A ground-state bootstrap for a spin-½ chain with XZX and XX terms

Each site n ∈ ℤ has a spin ½, with Pauli matrices Xₙ, Yₙ, Zₙ, and

H = Σₙ [XₙZₙ₊₁Xₙ₊₂ − 2 XₙXₙ₊₁].

Without a trial state, bound ⟨XₙZₙ₊₁Xₙ₊₂⟩ and the energy per site, e, in every translation-invariant ground state.

Bounds are rounded outwards (lower ones down, upper ones up). Widths and percentages come from the printed bounds.

A ground state is stationary and no local operator A can lower its energy, so ⟨[H, A]⟩ = 0 and ⟨A†[H, A]⟩ ≥ 0. Here

[H, Xₙ] = 2i(Xₙ₋₁YₙXₙ₊₁),
[H, Yₙ] = 2i(−2Xₙ₋₁Zₙ − 2ZₙXₙ₊₁ + Xₙ₋₂Zₙ₋₁Zₙ − Xₙ₋₁XₙXₙ₊₁ + ZₙZₙ₊₁Xₙ₊₂),
[H, Zₙ] = 2i(2Xₙ₋₁Yₙ + 2YₙXₙ₊₁ − Xₙ₋₂Zₙ₋₁Yₙ − YₙZₙ₊₁Xₙ₊₂).

A semidefinite program over locally translation-invariant density matrices on four spins gives only ⟨XₙZₙ₊₁Xₙ₊₂⟩ ≥ −1. Each line adds one equation, or the real part of one inequality, rescaled and with its strings translated to the origin. It was picked for its gain and brevity, from up to 12 violated ones tried at that step. Its value at the previous optimum and the program's new bound follow. Any last steps that gained almost nothing are left out.
- A = X₁Y₂: ⟨2Z₁ + X₁X₂ + 2X₁Z₂X₃ − X₁Z₂Z₃X₄⟩ = 0 (was −2.00), and now ⟨XₙZₙ₊₁Xₙ₊₂⟩ ≥ −0.767.

Starting afresh from ⟨XₙZₙ₊₁Xₙ₊₂⟩ ≤ 1:
- A = 2Y₁ + iX₂ + iZ₁X₂: ⟨2Z₁ − 9X₁X₂ + 4X₁X₃ + 9X₁Z₂X₃ − 2X₁Z₂X₄ − X₁Z₂Z₃X₄⟩ ≤ −4 (was 9.00), and now ⟨XₙZₙ₊₁Xₙ₊₂⟩ ≤ 0.217.
- A = Z₁ − 3X₁X₂: ⟨6Z₁ + X₁X₂ − 14X₁Z₂X₃ − 3X₁Z₂Z₃X₄⟩ ≥ 0 (was −5.57), and now ⟨XₙZₙ₊₁Xₙ₊₂⟩ ≤ 0.110.
- A = X₁Y₂: ⟨2Z₁ + X₁X₂ + 2X₁Z₂X₃ − X₁Z₂Z₃X₄⟩ = 0 (was 1.38), and now ⟨XₙZₙ₊₁Xₙ₊₂⟩ ≤ 0.003.
- A = Y₁Z₂ + Z₁Y₂: ⟨4X₁X₂ + 4X₁X₃ − 3X₁Z₂X₃ − X₁Z₂X₄ − X₁Z₃X₄⟩ ≥ 0 (was −3.96), and now ⟨XₙZₙ₊₁Xₙ₊₂⟩ ≤ −0.018.

Starting afresh from e ≤ 2.136:
- A = Z₁ − iY₁X₂: ⟨4X₁X₂ − 2X₁X₃ − 2X₁Z₂X₃ + X₁Z₂X₄⟩ ≥ 2 (was −6.35), and now e ≤ 0.095.
- A = Y₁Z₂ + Z₁Y₂: ⟨4X₁X₂ + 4X₁X₃ − 3X₁Z₂X₃ − X₁Z₂X₄ − X₁Z₃X₄⟩ ≥ 0 (was −4.42), and now e ≤ −0.439.
- A = X₂ + 2iY₂ − 2X₁Z₂: ⟨4Z₁ + 30X₁X₂ − 12X₁X₃ − 13X₁Z₂X₃ + 8X₁Z₃X₄ − 2X₁Z₂Z₃X₄⟩ ≥ 16 (was 5.62), and now e ≤ −0.576.

The state may be averaged over complex conjugation and over the Pauli strings that commute with H, which settles many equations. With the remaining ones that fit the window (for single strings A within it), and the inequalities of all A on k adjacent spins, the bounds are as follows. Widths are those of e, relative to the estimate |e| ≈ 2.12708 from the trial state below.

spins | k | equations | ⟨XₙZₙ₊₁Xₙ₊₂⟩ | e | width / |e| | time
3 | 1 | 0 | −1 to 0.001 | −2.155 to 0.001 | 101% | 0.06 s
4 | 2 | 2 | −0.765 to −0.226 | −2.136 to −0.700 | 68% | 0.1 s
5 | 3 | 14 | −0.644 to −0.258 | −2.131 to −1.720 | 19% | 0.8 s
6 | 3 | 68 | −0.586 to −0.2586 | −2.1283 to −1.792 | 16% | 12 s

A matrix-product state of bond dimension 8 has ⟨XₙZₙ₊₁Xₙ₊₂⟩ = −0.2587 and proves e ≤ −2.12708. On six spins:

conditions | ⟨XₙZₙ₊₁Xₙ₊₂⟩
equations only | −0.661 to 0.661
equations, k = 1 | −0.661 to 0.001
equations, k = 2 | −0.661 to −0.231
equations, k = 3 | −0.586 to −0.2586
e ≤ −2.12708 only | −0.293 to −0.238
equations, k = 3, e ≤ −2.12708 | −0.2665 to −0.2586

The interval from commutators, of width 0.3274, is 6.0 times wider than the one from the trial energy, of width 0.055. On six spins positivity alone gives e ≥ −2.1283, and commutators add nothing to these digits. Without a trial state, the best bounds are −0.586 ≤ ⟨XₙZₙ₊₁Xₙ₊₂⟩ ≤ −0.2586 and −2.1283 ≤ e ≤ −1.792. They come from the first table's row for six spins. The programs' certificates are not printed.